Two coupled potential curves

(a) A particle on the line with two internal states has H = −d²/dx² + [[V₁, C], [C, V₂]] (ħ²/2m = 1), with V₁ = 4x² + x, V₂ = x² − 4x and C = 3x. Enclose its lowest energy E₀.
(b) As in (a), with V₂ = x² − 6x.

Bounds are rounded outwards (lower ones down, upper ones up). Gaps and percentages come from the rounded numbers as printed.

(a) Each channel obeys −d²/dx² ≥ W′ − W² with a W of its own. So with Uᵢ = Vᵢ + Wᵢ′ − Wᵢ², H ≥ E if U₁ > E and (U₁ − E)(U₂ − E) ≥ C² everywhere.

Take W₁ = W₂ = 3x/4 − 3/2, and E = −49/10. Then
  U₁ − E = 55x²/16 + 13x/4 + 17/5 = (55/16)(x + 26/55)² + 579/220
  U₂ − E = 7x²/16 − 7x/4 + 17/5
  (U₁ − E)(U₂ − E) − C² = 385x⁴/256 − 147x³/32 − 121x²/80 + 51x/10 + 289/25 = (x − 12/5)²[(385/256)(x + 48/55)² + 343/440] + (1/2)(x − 39/50)² + 839/5000
so E₀ ≥ −49/10 = −4.9.

Upper bound. Put exp(−a(x − bᵢ)²/2) in channel i, with overlap exp(−a(b₁ − b₂)²/4). For a = 1, b₁ = 2 and b₂ = 9/4, the channels' energies are 1/2 + 2 + 18 = 41/2 and 1/2 + 1/2 − 63/16 = −47/16, and their coupling is 51e^(−1/64)/8. So E₀ ≤ 281/32 − √((375/32)² + 2601e^(−1/32)/64) < −4.512.

So −4.900 ≤ E₀ ≤ −4.512, a gap of 37% of the height above the lower adiabatic curve's minimum (1.05). Numerically (uncertified) E₀ ≈ −4.5170. On the same scale the lower bound misses it by 36%, and the upper by 0.48%.

(b) Take W₁ = W₂ = 4x/5 − 5/2, and E = −79/8. Then
  U₁ − E = 84x²/25 + 5x + 177/40 = (84/25)(x + 125/168)² + 4309/1680
  U₂ − E = 9x²/25 − 2x + 177/40
  (U₁ − E)(U₂ − E) − C² = 756x⁴/625 − 123x³/25 − 2539x²/1000 + 531x/40 + 31329/1600 = (756/625)(x² − 1025x/504 − 10/3)² + (877/1680)(x − 2625/877)² + 82161/56128
so E₀ ≥ −79/8 = −9.875.

For a = 1, b₁ = 3 and b₂ = 16/5, the channels' energies are 1/2 + 2 + 39 = 83/2 and 1/2 + 1/2 − 224/25 = −199/25, and their coupling is 93e^(−1/100)/10. So E₀ ≤ 1677/100 − √((2473/100)² + 8649e^(−1/50)/100) < −9.618.

So −9.875 ≤ E₀ ≤ −9.618, a gap of 25% of the height above the lower adiabatic curve's minimum (1.02). Numerically (uncertified) E₀ ≈ −9.6243. On the same scale the lower bound misses it by 25%, and the upper by 0.62%.